CH₃ torsion in ethyl isothiocyanate: the A–E splitting

The CH₃ group of ethyl isothiocyanate (SMILES CCN=C=S), with the dihedral C–C–N–C near 170°, turns about its C–C bond. In cm⁻¹, on 2π-periodic functions,

H = −5.67 d²/dφ² + V, V = 1263(1 − cos 3φ)/2 + 4(1 − cos 6φ)/2.

V was fitted to MP2/def2-TZVP energies along a relaxed scan, and F = 5.67 comes from the reduced moment of inertia; the rounded numbers define H.

H mixes the waves exp(imφ) only within a class of m modulo 3. Let E_A and E_E be the lowest levels for m ≡ 0 and m ≡ 1, and bound δ = E_E − E_A. All claims are about this model, not about experiment.

Bounds, including derived ones, are rounded outwards (lower ones down, upper ones up). Widths, ratios and the difference of two Ritz values come from the printed numbers.

With c = cos 3φ, V = 635.5 − 631.5c − 4c² ≥ 0. The positive function exp(bc) has local energy Hψ/ψ = V + 51.03(bc − b²(1 − c²)). At b = 2.37 that is 348.8696 − 510.5589c + 282.6304c², least at c = 0.903, so by Barta's inequality both levels are at least 118.29.

In plane waves the diagonal is 5.67m² + 633.5, and m is coupled to m ± 3 by −315.75 and to m ± 6 by −1. For E_E keep the 5 waves m = −5, −2, 1, 4, 7, whose diagonal entries are 775.25, 656.18, 639.17, 724.22, 911.33. The lowest eigenvector of this block is about (0.276, 0.554, 0.628, 0.437, 0.180), and gives E_E ≤ 140.0.

Since V ≥ 0 and E_E ≤ 140, on the omitted waves H − E_E is at least the diagonal matrix 5.67m² − 140, which is 222.88 at m = −8, 427 at m = 10, 546.07 at m = −11 and 818.23 at m = 13, and larger beyond. Eliminating them (a Schur complement) therefore takes at most Σₘ H_am H_mb/(5.67m² − 140) from the block, as a matrix in a and b. The corners lose 315.75²/222.88 + 1²/546.07 = 447.32 at m = −5 and 315.75²/427 + 1²/818.23 = 233.49 at m = 7; the off-diagonal entries beside them lose 1.42 and 0.739, and the diagonal loses 0.00449 at m = −2 and 0.00234 at m = 4. With 46.5 subtracted from its diagonal, the lowered block has the positive pivots 281.4, 252.2, 194.6, 161.3, 3.8. So E_E ≥ 46.5.

Keeping more waves of least |m| in each class gives (fewer than 3 do not bound δ, and are left out):

waves | E_A | E_E | δ | width/final δ | time
3 | ≤ 211.3 | ≤ 215.8 | no bound | – | 2 ms
5 | [88.0, 137.8] | [46.5, 140.0] | [−92, 52] | 2.5×10⁷ | 20 ms
7 | [123.1, 125.6] | [122.2, 126.1] | [−3.4, 3.0] | 1100000 | 30 ms
9 | [124.314, 124.408] | [124.28, 124.45] | [−0.13, 0.14] | 47000 | 40 ms
11 | [124.3470, 124.3493] | [124.3464, 124.3507] | [−0.0029, 0.0037] | 1200 | 60 ms
13 | [124.347621, 124.347652] | [124.347617, 124.347688] | [−4×10⁻⁵, 7×10⁻⁵] | 19 | 80 ms
15 | [124.34762747, 124.34762775] | [124.34763312, 124.34763384] | [5.3×10⁻⁶, 6.4×10⁻⁶] | 0.19 | 100 ms
17 | [124.3476275157, 124.3476275175] | [124.3476332484, 124.3476332534] | [5.7309×10⁻⁶, 5.7377×10⁻⁶] | 0.0012 | 100 ms
19 | [124.347627516016, 124.347627516023] | [124.347633249139, 124.347633249162] | [5.733116×10⁻⁶, 5.733146×10⁻⁶] | 5.2×10⁻⁶ | 200 ms

With 3 waves the omitted floor, 204.12 at |m| = 6, is not above the rounded upper bound 211.3, so E_A has no Schur bound. Barta's bound misses E_A by 6.1, or 1100000 times δ, and the Schur bound overtakes it with 7 waves. The two levels' brackets separate with 15 waves. The difference of two Ritz values is no bound: with 13 waves it is 3.6×10⁻⁵. For ethyl isothiocyanate the splitting is 171.87 to 171.88 kHz, 1.01×10⁻⁶ of the free rotor's value 5.67 cm⁻¹.

Changing one thing at a time:

change | waves | E_A | δ | lower end/5.733116×10⁻⁶
CD₃ (F = 3.01) | 25 | [91.282, 91.283] | [2.948×10⁻⁹, 2.949×10⁻⁹] | 0.000514
CT₃ (F = 2.11) | 29 | [76.674, 76.675] | [1.327×10⁻¹¹, 1.328×10⁻¹¹] | 2.31×10⁻⁶
cos 6φ term dropped | 19 | [123.65, 123.66] | [5.89666×10⁻⁶, 5.89670×10⁻⁶] | 1.03
coefficient 1263 lowered to 1100 | 17 | [115.90, 115.91] | [1.942×10⁻⁵, 1.943×10⁻⁵] | 3.39
coefficient 1263 raised to 1500 | 21 | [135.70, 135.71] | [1.098×10⁻⁶, 1.099×10⁻⁶] | 0.192

Without the term in cos 6φ H is Mathieu's operator with q = 1263/51.03 ≈ 24.7501. The deep-well formula 306.18·√(2/π)·q^(3/4)·exp(−4√q) gives 6.176×10⁻⁶, which is 1.05 times the certified 5.89666×10⁻⁶.

Gaps and ratios use the printed bounds unless stated. Intermediate decimals and uncertified values are each rounded from full precision. The final splitting is the row with 19 waves.